A particle in a polyiamond of 34 triangles

·· ·· ·· ·· ·· ·· ▲A ·· ·· ··
·· ▲B ▼C ▲D ▼E ▲F ▼G ▲H ▼I ··
▲J ▼K ▲L ▼M ▲N ▼O ▲P ▼Q ▲R ▼S
▼T ▲U ▼V ▲W ▼X ▲Y ▼Z ▲a ▼b ··
·· ▼c ·· ▼d ▲e ▼f ▲g ▼h ·· ··

These equilateral triangles of side 1 are joined along their common edges. Bound the lowest eigenvalue λ₁ of the continuum −∇² with hard walls. Where is the particle?

Bounds are rounded outwards (lower ones down, upper ones up), and the tabulated levels μ are rounded down. Gaps come from the printed bounds.

The area is 17√3/2, so Faber–Krahn gives λ₁ ≥ 1.234. Along the three lattice directions, chord lengths ℓ are at most (5, 4, 4) in L, M, N, O, P, V, W, X, Y and Z; (4, 4, 4) in D, E and F; (5, 4, 3) in K, Q and a. Each chord costs at least π²/ℓ², |∇ψ|² is 2/3 of the three squared derivatives' sum, and no triangle, listed or not, has a smaller Σ1/ℓ² than the first, so λ₁ ≥ (2π²/3)(1/25 + 1/16 + 1/16) ≥ 1.085.

Crouzeix–Raviart functions are linear on each triangle and match only at edge midpoints. Their lowest level μ obeys μu = 16u − 4s, where s sums u over the other edges of an edge's two triangles. By Collatz–Wielandt, the largest s/u for any positive u on the 42 inner edges bounds μ from below:

edge | u | s | s/u ≤
AG | 25 | 51 + 41 = 92 | 3.680
BC | 16 | 25 + 32 = 57 | 3.563
BK | 25 | 16 + 24 + 50 = 90 | 3.600
CD | 32 | 16 + 38 + 62 = 116 | 3.625
DE | 38 | 32 + 62 + 45 = 139 | 3.658
DM | 62 | 32 + 38 + 71 + 87 = 228 | 3.678
EF | 45 | 38 + 51 + 76 = 165 | 3.667
FG | 51 | 25 + 45 + 76 + 41 = 187 | 3.667
FO | 76 | 45 + 51 + 94 + 88 = 278 | 3.658
GH | 41 | 25 + 51 + 25 + 50 = 151 | 3.683
HI | 25 | 41 + 50 = 91 | 3.640
HQ | 50 | 41 + 25 + 72 + 46 = 184 | 3.680
JK | 24 | 25 + 13 + 50 = 88 | 3.667
JT | 13 | 24 + 21 = 45 | 3.462
KL | 50 | 25 + 24 + 71 + 62 = 182 | 3.640
LM | 71 | 62 + 50 + 62 + 87 = 261 | 3.677
LV | 62 | 50 + 71 + 45 + 62 = 228 | 3.678
MN | 87 | 62 + 71 + 94 + 93 = 320 | 3.679
NO | 94 | 76 + 87 + 93 + 88 = 344 | 3.660
NX | 93 | 87 + 94 + 77 + 84 = 342 | 3.678
OP | 88 | 76 + 94 + 72 + 81 = 323 | 3.671
PQ | 72 | 50 + 88 + 81 + 46 = 265 | 3.681
PZ | 81 | 88 + 72 + 78 + 60 = 298 | 3.680
QR | 46 | 50 + 72 + 20 + 27 = 169 | 3.674
RS | 20 | 46 + 27 = 73 | 3.650
Rb | 27 | 46 + 20 + 32 = 98 | 3.630
TU | 21 | 13 + 45 + 18 = 76 | 3.620
UV | 45 | 62 + 21 + 18 + 62 = 163 | 3.623
Uc | 18 | 21 + 45 = 66 | 3.667
VW | 62 | 62 + 45 + 77 + 44 = 228 | 3.678
WX | 77 | 93 + 62 + 44 + 84 = 283 | 3.676
Wd | 44 | 62 + 77 + 21 = 160 | 3.637
XY | 84 | 93 + 77 + 78 + 61 = 309 | 3.679
YZ | 78 | 81 + 84 + 61 + 60 = 286 | 3.667
Yf | 61 | 84 + 78 + 31 + 30 = 223 | 3.656
Za | 60 | 81 + 78 + 32 + 30 = 221 | 3.684
ab | 32 | 27 + 60 + 30 = 117 | 3.657
ah | 30 | 60 + 32 + 17 = 109 | 3.634
de | 21 | 44 + 31 = 75 | 3.572
ef | 31 | 61 + 21 + 30 = 112 | 3.613
fg | 30 | 61 + 31 + 17 = 109 | 3.634
gh | 17 | 30 + 30 = 60 | 3.530

So μ ≥ 16 − 4×221/60 = 19/15, from Za. Liu's bound 1/λ₁ ≤ 1/μ + (0.1893h)² allows for what such functions miss on triangles of side h. With h = 1 it gives λ₁ ≥ 1.211. From above, take a continuous piecewise linear ψ with these values on the lattice with h = 1/2, where dots lie on the wall:

                             ·
                           ·   ·
         ·   ·   ·   ·   ·   3   ·   ·   ·
       ·   4   6   8   9   8   6   3   ·
     ·   5  10  13  15  15  13   8   ·   ·   ·
   ·   5  10  15  18  19  18  14   7   2   ·
 ·   3   7  12  17  20  20  17  11   5   ·
   ·   3   6  11  16  18  17  13   7   ·
     ·   2   ·   8  12  13  11   6   ·
       ·   ·   ·   5   7   6   4   ·
         ·       ·   ·   ·   ·   ·

With Σψ² = 6543 and Σψψ′ = 17809 over neighbouring pairs, λ₁ ≤ 32(19629 − 17809)/(19629 + 17809) ≤ 1.556. On finer meshes, the same two methods give:

h | edges | μ | lower | upper | gap/upper | time
1/2 | 186 | 1.4158 | 1.398 | 1.546 | 9.6% | 10 ms
1/4 | 780 | 1.4478 | 1.443 | 1.495 | 3.5% | 30 ms
1/8 | 3192 | 1.460 | 1.458 | 1.479 | 1.4% | 70 ms
1/16 | 12912 | 1.46504 | 1.4647 | 1.4722 | 0.51% | 0.9 s (also bounding λ₂ to λ₅)

Given λ₂ ≥ 3.1 from the last mesh, Lehmann–Goerisch with 2329 quartic functions narrows this to 1.468398 ≤ λ₁ ≤ 1.468429.

From the largest down, the probabilities in the best trial state, and in brackets those of the Crouzeix–Raviart eigenvector at h = 1 (both uncertified), are N 11.0% (10.3%), X 9.7% (8.9%), O 9.4% (9.3%), P 8.1% (8.2%), Y 7.6% (6.9%), Z 7.3% (6.8%), M 7.2% (6.7%), L 4.7% (4.5%), W 4.5% (4.7%), F 3.9% (4.3%), V 3.4% (3.8%), Q 3.3% (4.1%) and the other 22 together 19.9% (21.5%).